O(5) quantum rotors on the triangular lattice

Each site of the infinite triangular lattice has a unit vector n with 5 components, whose squared angular momentum L² has levels l(l + 3). A site has 6 neighbours.
H = ½ Σ L_i² − 10 Σ_⟨ij⟩ n_i·n_j.
Bound the ground-state energy per site, e.

Bounds are rounded outwards (lower ones down, upper ones up). Gaps come from the printed bounds.

Write the coupling as −30n·γn, where the matrix γ has 1/6 on bonds. Then −1 ≤ γ ≤ 1, and dropping L² gives e ≥ −30. Next give each bond the share |γ_ij| of its ends' kinetic energy. Its ground state is rotation invariant, and there it is |γ_ij| times the pendulum L² − 60 cos θ, with cos θ = n_i·n_j, which is tridiagonal on the zonal harmonics C_l, since cos θ C_l = ((l + 3)C_(l+1) + l C_(l−1))/(2l + 3). Its off-diagonal entries are negative, so putting any positive numbers in place of the C_l bounds it by the least ratio of a row's value to its C_l. Successive ratios C_l/C_(l−1) = 0.675, 0.559, 0.465, 0.39, 0.331, 0.29, 0.329, 1, 1, … give at least −40.62. The shares add up to ½ per site, so e ≥ −20.310.

Completing a square gives L_i² ≥ div F_i − F_i² for any tangent field F_i. For a matrix B = b(γ), let F_i be the part of (Bn)_i tangent to the sphere, and s = n_i·(Bn)_i. Then L_i² ≥ 4(B_ii − s) + s² − (Bn)_i², and s² − 4s ≥ −4. What is left of H is a quadratic form in unit vectors, which its extreme eigenvalue bounds, so
e ≥ 2 tr b − 2 − ½ max(b² + 60γ),
with the trace taken per site and the maximum over −1 ≤ γ ≤ 1. Closed walks give tr γ² = 6/6² = 1/6, tr γ³ = 12/6³ = 1/18, tr γ⁴ = 90/6⁴, tr γ⁵ = 360/6⁵ and tr γ⁶ = 2040/6⁶, while tr γ = 0.
b = 6.06 − 4.95γ has tr b = 6.06 and b² + 60γ = 36.7236 + 0.006γ + 24.5025γ² ≤ 61.233, so e ≥ −20.497.
b = 7.7 − 4.51γ − 2.83γ² has tr b ≈ 7.22833 and b² + 60γ = 59.29 − 9.454γ − 23.2419γ² + 25.5266γ³ + 8.0089γ⁴ ≤ 60.13, so e ≥ −17.609.
b = 7.74 − 4.02γ − 2.14γ² − 1.33γ³ has tr b ≈ 7.30944 and b² + 60γ = 59.9076 − 2.2296γ − 16.9668γ² − 3.3828γ³ + 15.2728γ⁴ + 5.6924γ⁵ + 1.7689γ⁶ ≤ 60.063, so e ≥ −17.413.
The spherical model's b = √(60 − 60γ) has tr b ≥ 7.4959 by Gauss quadrature, so e ≥ −17.009, which is the spin-wave energy less 2.

From above, independent rotors with |ψ|² = exp(κ cos θ) have ⟨cos θ⟩ = m(κ) = I_(5/2)(κ)/I_(3/2)(κ) and energy ½κm − 30m². At κ = 14, m = 0.86264 and e ≤ −16.285. If |ψ|² is the distribution of the directions of correlated Gaussian vectors, the bound is only −14.540.

The table collects the lower bounds, by the degree of b. Gaps to −16.285 are relative to the best trial state's zero-point energy, −16.285 + 30 = 13.715.
method | e ≥ | gap | seconds
single bonds | −20.310 | 29% | –
degree 1 | −20.497 | 31% | 0.004
degree 2 | −17.609 | 9.7% | 0.007
degree 3 | −17.413 | 8.2% | 0.009
degree 5 | −17.123 | 6.1% | 0.02
degree 8 | −17.038 | 5.5% | 0.1
square root | −17.009 | 5.3% | 0.08
So −17.009 ≤ e ≤ −16.285. Second-order perturbation theory gives −(3 × 100)/20 ≈ −15.000, above a trial state. Spin waves give −30 + 2 × 7.496 ≈ −15.01, above a trial state.

With the coupling scaled, and the better lower bound's gap relative to the size of the upper bound:
factor | e ≥ (bonds) | e ≥ (square root) | e ≤ | state | gap
1/8 | −1.107 | −0.450 | −0.256 | Gaussian | 76%
1/4 | −3.27 | −2.01 | −1.57 | product | 28%
1/2 | −8.51 | −6.40 | −5.84 | product | 9.6%
2 | −45.81 | −40.80 | −39.85 | product | 2.4%
4 | −99.39 | −92.02 | −90.77 | product | 1.4%
16 | −438.00 | −422.04 | −419.78 | product | 0.54%